A ground-state bootstrap for a spin-½ chain with XZ, ZX, X and Z terms

Each site n ∈ ℤ has a spin ½, with Pauli matrices Xₙ, Yₙ, Zₙ, and

H = Σₙ [XₙZₙ₊₁ + ZₙXₙ₊₁ + 0.5 Xₙ − Zₙ].

Without a trial state, bound ⟨ZₙXₙ₊₁⟩ and the energy per site, e, in every translation-invariant ground state.

Bounds are rounded outwards (lower ones down, upper ones up). Widths and percentages come from the printed bounds.

A ground state is stationary and no local operator A can lower its energy, so ⟨[H, A]⟩ = 0 and ⟨A†[H, A]⟩ ≥ 0. Here

[H, Xₙ] = 2i(−Yₙ + Xₙ₋₁Yₙ + YₙXₙ₊₁),
[H, Yₙ] = 2i(Xₙ + 0.5Zₙ − Xₙ₋₁Xₙ + Zₙ₋₁Zₙ − XₙXₙ₊₁ + ZₙZₙ₊₁),
[H, Zₙ] = 2i(−0.5Yₙ − Zₙ₋₁Yₙ − YₙZₙ₊₁).

A semidefinite program over locally translation-invariant density matrices on three spins gives only ⟨ZₙXₙ₊₁⟩ ≥ −0.708. Each line adds one equation, or the real part of one inequality, rescaled and with its strings translated to the origin. It was picked for its gain and brevity, from up to 12 violated ones tried at that step. Its value at the previous optimum and the program's new bound follow. Any last steps that gained almost nothing are left out.
- A = Z₁Y₂: ⟨2Z₁ − Y₁Y₂ + 2Z₁X₂ + Z₁Z₂ − 2Z₁X₂X₃ − 2Z₁Y₂Y₃ + 2Z₁Z₂Z₃⟩ = 0 (was −1.41), and now ⟨ZₙXₙ₊₁⟩ ≥ −0.682.
- A = X₁Y₂ − 2iX₁Z₂ + Y₁Z₂: ⟨3X₁ − 8Z₁ + 28X₁Z₂ − 4Y₁Y₂ − 8Z₁X₂ − 4X₁X₃ − 4Z₁Z₃ + 8X₁Z₂X₃ − 8Z₁X₂Z₃⟩ ≤ −12 (was 23.08), and now ⟨ZₙXₙ₊₁⟩ ≥ −0.647.
- A = Y₁X₂: ⟨2X₁ − 2X₁X₂ + 2Y₁Y₂ − Z₁X₂ + 2X₁X₂X₃ − 2Y₁Y₂X₃ − 2Z₁Z₂X₃⟩ = 0 (was 1.29), and now ⟨ZₙXₙ₊₁⟩ ≥ −0.629.

Starting afresh from ⟨ZₙXₙ₊₁⟩ ≤ 0.708:
- A = Z₁X₂ + iZ₁Y₂: ⟨X₁ + 4Z₁ − 10Z₁X₂ + 4Z₁X₂Z₃⟩ ≥ 4 (was −7.07), and now ⟨ZₙXₙ₊₁⟩ ≤ 0.064.
- A = 2Z₁ + 2iY₁Z₂ + Z₁Z₂: ⟨11X₁ + 8Z₁ + 2X₁X₂ + 20X₁Z₂ + 10Z₁X₂ + 8Z₁Z₃ + 4X₁X₂Z₃ + 4Z₁X₂Z₃⟩ ≤ −10 (was 21.27), and now ⟨ZₙXₙ₊₁⟩ ≤ −0.149.
- A = 2X₁ + iY₁ − iY₁X₂: ⟨11X₁ + 9Z₁ + X₁X₂ − 7X₁Z₂ − 11Z₁X₂ − 4X₁X₃ + 2X₁Z₂X₃ + 2Z₁X₂X₃⟩ ≥ 8 (was −5.20), and now ⟨ZₙXₙ₊₁⟩ ≤ −0.247.
- A = 2Z₂ + 2iZ₁Y₂ + Z₁Z₂: ⟨11X₁ + 8Z₁ + 2X₁X₂ + 10X₁Z₂ + 20Z₁X₂ + 8Z₁Z₃ + 4Z₁X₂X₃ + 4Z₁X₂Z₃⟩ ≤ −10 (was −4.70), and now ⟨ZₙXₙ₊₁⟩ ≤ −0.296.

Starting afresh from e ≤ 1.668:
- A = X₁X₂ + 2iX₁Y₂ − 2Y₁Y₂: ⟨5X₁ + 13Z₁ − 11X₁Z₂ − 5Z₁X₂ − 6Z₁Z₂ − 2X₁Z₃ − 2Z₁X₃ + 2X₁Z₂Z₃ + 4Z₁X₂Z₃ + 4Z₁Z₂X₃⟩ ≥ 6 (was −28.65), and now e ≤ 0.595.
- A = 2Z₂ + iZ₁Y₂ + Z₁Z₂: ⟨8X₁ + 5Z₁ + X₁X₂ + 7X₁Z₂ + 11Z₁X₂ + 4Z₁Z₃ + 2Z₁X₂X₃ + 4Z₁X₂Z₃⟩ ≤ −5 (was 15.02), and now e ≤ 0.046.
- A = 2X₂ − iX₁Y₂ − iY₁Z₂: ⟨X₁ + 16Z₁ − 20X₁Z₂ + 4Y₁Y₂ − 4Z₁X₂ − 4X₁X₃ + 4Z₁Z₃⟩ ≥ 8 (was −1.85), and now e ≤ −0.195.

The state may be averaged over complex conjugation and over the Pauli strings that commute with H, which settles many equations. With the remaining ones that fit the window (for single strings A within it), and the inequalities of all A on k adjacent spins, the bounds are as follows. Widths are those of e, relative to the estimate |e| ≈ 2.19251 from the trial state below.

spins | k | equations | ⟨ZₙXₙ₊₁⟩ | e | width / |e| | time
3 | 2 | 7 | −0.616 to −0.542 | −2.213 to −1.933 | 13% | 0.1 s
4 | 3 | 22 | −0.599 to −0.582 | −2.201 to −2.188 | 0.59% | 0.8 s
5 | 3 | 94 | −0.5899 to −0.5851 | −2.19358 to −2.1906 | 0.14% | 2 s
6 | 3 | 376 | −0.5891 to −0.5872 | −2.1931 to −2.1919 | 0.055% | 34 s

A matrix-product state of bond dimension 16 has ⟨ZₙXₙ₊₁⟩ = −0.5880 and proves e ≤ −2.19251. On five spins:

conditions | ⟨ZₙXₙ₊₁⟩
equations only | −0.591 to 0.601
equations, k = 1 | −0.591 to 0.084
equations, k = 2 | −0.591 to −0.556
equations, k = 3 | −0.5899 to −0.5851
e ≤ −2.19251 only | −0.600 to −0.581
equations, k = 3, e ≤ −2.19251 | −0.5899 to −0.5878

The interval from commutators, of width 0.0048, is 4.0 times narrower than the one from the trial energy, of width 0.019. On five spins positivity alone gives e ≥ −2.19425, and commutators raise that to −2.19358, closing about 39% of its gap to −2.19251. Without a trial state, the best bounds are −0.5891 ≤ ⟨ZₙXₙ₊₁⟩ ≤ −0.5872 and −2.1931 ≤ e ≤ −2.1919. They come from the first table's row for six spins. The programs' certificates are not printed.